Quantum Max Cut on a graph with 7 vertices and 13 edges

On 7 qubits, hᵢⱼ = (1 − SWAPᵢⱼ)/2 projects on a singlet. Bound the top eigenvalue λ of Σ hᵢⱼ over the 13 edges 1–2, 1–3, 1–4, 2–3, 2–6, 3–4, 3–6, 4–5, 4–6, 4–7, 5–6, 5–7, 6–7.

Bounds are rounded outwards (lower ones down, upper ones up). Percentages come from the printed bounds, and the share of λ that the matching achieves is rounded down.

Any state's score bounds λ from below. A maximum cut, {1,3,6,7} | {2,4,5}, misses 1–3, 3–6, 4–5, 6–7, and scores 9/2 as a product state. Singlets on the matching 1–3, 4–7, 5–6 leave 1/4 on the other edges, and score 3 + 10/4 = 5.5.

From above, a star of d edges has Σh ≤ (d+1)/2, so the positive parts of 2⟨h⟩ − 1 form a fractional matching. Its dual, yᵢ + yⱼ ≥ 1 with y = 1/2 on every vertex, gives λ ≤ (13 + 3.5)/2 = 8.25.

Squares of Hermitian operators are nonnegative, and expand by h² = h and {hᵢⱼ, hᵢₖ} = (hᵢⱼ + hᵢₖ − hⱼₖ)/2. Images are under the 4 symmetries generated by (5 7) and (1 2)(4 6).
  (4 − 3h₁₂ − 2(h₁₃ + h₁₄))² = 16 − 9h₁₂ − 7(h₁₃ + h₁₄) − 3(h₂₃ + h₂₄) − 2h₃₄, weight 9, 2 images
  (6 − h₁₄ − 2h₃₄ − 3(h₄₅ + h₄₆ + h₄₇))² = 36 − 5.5h₁₄ − 10h₃₄ − 13.5(h₄₅ + h₄₆ + h₄₇) − h₁₃ − 1.5(h₁₅ + h₁₆ + h₁₇) − 3(h₃₅ + h₃₆ + h₃₇) − 4.5(h₅₆ + h₅₇ + h₆₇), weight 6, 2 images
  (3 − 2(h₁₃ + h₁₄ + h₃₄))² = 9 − 6(h₁₃ + h₁₄ + h₃₄), weight 11, 2 images
  (3 − 2(h₄₅ + h₄₇ + h₅₇))² = 9 − 6(h₄₅ + h₄₇ + h₅₇), weight 9, 2 images
The weighted sum is ≥ 0, with constant 2×9×16 + 2×6×36 + 2×11×9 + 2×9×9 = 1080. Dropping non-edges, each coefficient of −h should reach 162:
  1–2: 2×9×9 = 162
  1–3, 2–3: 9×7 + 9×3 + 6×1 + 11×6 = 162
  1–4, 2–6: 9×7 + 6×5.5 + 11×6 = 162
  3–4, 3–6: 9×2 + 6×10 + 6×3 + 11×6 = 162
  4–5, 4–7, 5–6, 6–7: 6×13.5 + 6×4.5 + 9×6 = 162
  4–6: 2×6×13.5 = 162
  5–7: 2×6×4.5 + 2×9×6 = 162
So λ ≤ 1080/162 < 6.6667.

Diagonalization certifies 6.14431 ≤ λ ≤ 6.14432. Measured from the lower end, the stars are 34% off and these squares 8.5%. At level k of a hierarchy, a semidefinite program finds the best sum of squares of degree-k polynomials in Paulis or swaps:
  Pauli level 1 (10 moments): λ ≤ 7.6484, 24% off
  swap level 1 (47 moments): λ ≤ 6.2853, 2.3% off
  Pauli level 2 (47 moments): λ ≤ 6.2350, 1.5% off
  swap level 2 (81 moments, 0.4 s): λ ≤ 6.14432, <0.001% off

Uncertified ⟨h⟩ at swap level 1 (in brackets, the top eigenstate), for one edge of each symmetry class: 0.77 (0.92) on 1–2, 0.35 (0.29) on 1–3, 0.52 (0.38) on 1–4, 0.55 (0.64) on 3–4, 0.51 (0.63) on 4–5, 0.24 (0.08) on 4–6, 0.39 (0.00) on 5–7. The relaxation puts 7.585 on the 21 pairs within {1…7}, where a total spin ≥ 1/2 allows (7 − 1)(7 + 3)/8 = 7.5. That constraint alone gives 6.2688, closing 12% of the gap.

Total spin 7/2 scores 0. For each lower total spin S, the top eigenvalue, and its bound from swap level 1 with ⟨hS²⟩ = S(S+1)⟨h⟩ imposed:
  S = 5/2, irrep [6,1], dimension 7 − 1 = 6: x/2 ≈ 3.207, where x² − 10x + 23 = 0; bound 3.208
  S = 3/2, irrep [5,2], dimension 21 − 7 = 14: 5.300; bound 5.319
  S = 1/2, irrep [4,3], dimension 35 − 21 = 14: x/2 ≈ 6.144, where x⁴ − 36x³ + 475x² − 2718x + 5672 = 0; bound 6.262
Only S = 1/2 has a bound reaching λ.

By the printed squares alone, the matching achieves 5.5/6.6667 ≥ 82.4% of λ.